Exact dimer ground states of the spin-(5/2, 5/2, ½) bond-alternating diamond chain

Each cell n ∈ ℤ has spins aₙ, bₙ and cₙ of lengths 5/2, 5/2 and ½ (ħ = 1), in that order. With Tₙ = aₙ + bₙ,

H = D + λV, D = Σₙ 0.5 Tₙ², V = Σₙ [cₙ·Tₙ₊₁ + 2 cₙ·Tₙ].

Singlets on these dimers have energy 0. Bracket the range −λ₋ ≤ λ ≤ λ₊ in which no state is lower.

If C is a spin, or a sum of spins, outside a dimer of total spin T, and has length at most ℓ, then −r T²/2 ≤ C·T ≤ ℓ T²/2, with r = 1 for ℓ = ½ and ℓ + 1 otherwise, the triplet being the worst case. H ≥ 0 as long as each dimer's term in D pays for its terms in λV.

For λ > 0, the terms of V, grouped by dimer, obey (cₙ₋₁ + cₙ)·Tₙ + cₙ·Tₙ ≥ −(2 + 1) Tₙ²/2, so λ₊ ≥ 1/3.

Any state with ⟨λV⟩ < 0 wins once |λ| > ⟨D⟩/|⟨V⟩|. Trial states that gained little or nothing are left out. As a product state that repeats every two cells, couple a₁ with b₁ to a singlet, so that ⟨a₁·b₁⟩ = −35/4; couple a₂ + c₂ (spin 3) with b₂ to total spin ½, pointing down, so that ⟨a₂·b₂⟩ = −25/3, ⟨b₂·c₂⟩ = −5/3, ⟨aᶻ₂⟩ = −10/9, ⟨cᶻ₂⟩ = −2/9 and ⟨bᶻ₂⟩ = 5/6; point c₁ up. Per cell this has ⟨D⟩ = 5/24 and ⟨V⟩ = −35/72, so λ₊ ≤ 3/7 ≈ 0.4286. The best state of a finite run, with singlets and unpolarized lone spins elsewhere, gives λ₊ ≤ 1/3 on c₁…c₂ (total spin 0). So λ₊ = 1/3 exactly. The upper bound comes from the finite run c₁…c₂, by a separate certificate that is not printed.

For λ < 0, the terms of −V, grouped by dimer, obey −(cₙ₋₁ + cₙ)·Tₙ − cₙ·Tₙ ≥ −(1 + 1/2) Tₙ²/2, so λ₋ ≥ 2/3.

As a product state that repeats every cell, point a₁, b₁, c₁ up. Per cell this has ⟨D⟩ = 15 and ⟨V⟩ = 15/2, so λ₋ ≤ 2. Finite runs give λ₋ ≤ 1 on a₁b₁c₁ (total spin 3/2) and 2/3 on c₁…c₂ (2). So λ₋ = 2/3 exactly. The upper bound comes from the finite run c₁…c₂, by a separate certificate that is not printed.